Exact dimer ground states of a spin-½ chain with one dimer per cell

Each cell n ∈ ℤ has spins aₙ and bₙ of length ½ (ħ = 1), in that order. With Tₙ = aₙ + bₙ,

H = D + λV, D = Σₙ 0.5 Tₙ², V = Σₙ [bₙ·Tₙ₊₁ + 2 bₙ₊₁·Tₙ + aₙ₊₂·Tₙ].

Singlets on these dimers have energy 0. Bracket the range −λ₋ ≤ λ ≤ λ₊ in which no state is lower.

Bounds are rounded outwards (lower ones down, upper ones up). Percentages come from the printed bounds.

If C is a spin, or a sum of spins, outside a dimer of total spin T, and has length at most ℓ, then −r T²/2 ≤ C·T ≤ ℓ T²/2, with r = 1 for ℓ = ½ and ℓ + 1 otherwise, the triplet being the worst case. H ≥ 0 as long as each dimer's term in D pays for its terms in λV.

For λ > 0, the terms of V, grouped by dimer, obey (bₙ₋₁ + bₙ₊₁ + aₙ₊₂)·Tₙ + bₙ₊₁·Tₙ ≥ −(5/2 + 1) Tₙ²/2, so λ₊ ≥ 2/7. H is also the sum of the translates of

0.24 T₁² + 0.17 T₂² + 0.09 T₃² + λ[0.06 b₁·T₂ + 0.94 b₂·T₃ + 1.44 b₂·T₁ + 0.56 b₃·T₂ + a₃·T₁],

which on a₁…b₃ first turns negative at |λ| = 0.3122 for total spin 0, 0.3116 for 1 and 0.5998 for 2 (and no sooner for any other), so λ₊ ≥ 0.311.

Any state with ⟨λV⟩ < 0 wins once |λ| > ⟨D⟩/|⟨V⟩|. Trial states that gained little or nothing are left out. As a product state that repeats every cell, couple a₁ with b₂ to a singlet, so that ⟨a₁·b₂⟩ = −3/4. Per cell this has ⟨D⟩ = 3/4 and ⟨V⟩ = −3/2, so λ₊ ≤ 1/2. The best state of a finite run, with singlets elsewhere, gives λ₊ ≤ 0.4385 on a₁…b₃ (total spin 0), 0.3952 on a₁…b₄ (0), 0.3785 on a₁…b₅ (0) and 0.3709 on a₁…b₆ (0). The shares printed above for a₁…b₃ are rounded, so its optimized bound below is higher. Sharing each term among its copies in a cluster, equally or optimally, gives these lower bounds on λ₊:

best cluster tried of each length | equal shares | optimized | short of 0.3709 by | time
a₁…a₃ | 0.231 | 0.2499 | 33% | 0.03 s
a₁…b₃ | 0.253 | 0.312 | 16% | 0.04 s
a₁…a₄ | 0.264 | 0.312 | 16% | 0.05 s
a₁…b₄ | 0.270 | 0.313 | 16% | 0.08 s
a₁…a₅ | 0.2799 | 0.338 | 8.9% | 0.1 s
a₁…b₅ | 0.284 | 0.343 | 7.5% | 0.3 s
a₁…a₆ | 0.293 | 0.348 | 6.2% | 1 s
a₁…b₆ | 0.294 | 0.350 | 5.6% | 5 s

So 0.35 ≤ λ₊ ≤ 0.3709. The lower bound comes from the row a₁…b₆, and the upper from the finite run a₁…b₆, by separate certificates that are not printed.

For λ < 0, the terms of −V, grouped by dimer, obey −(bₙ₋₁ + bₙ₊₁ + aₙ₊₂)·Tₙ − bₙ₊₁·Tₙ ≥ −(3/2 + 1/2) Tₙ²/2, so λ₋ ≥ 1/2.

As a product state that repeats every cell, point a₁, b₁ up. Per cell this has ⟨D⟩ = 1 and ⟨V⟩ = 2, so λ₋ ≤ 1/2. So λ₋ = 1/2 exactly.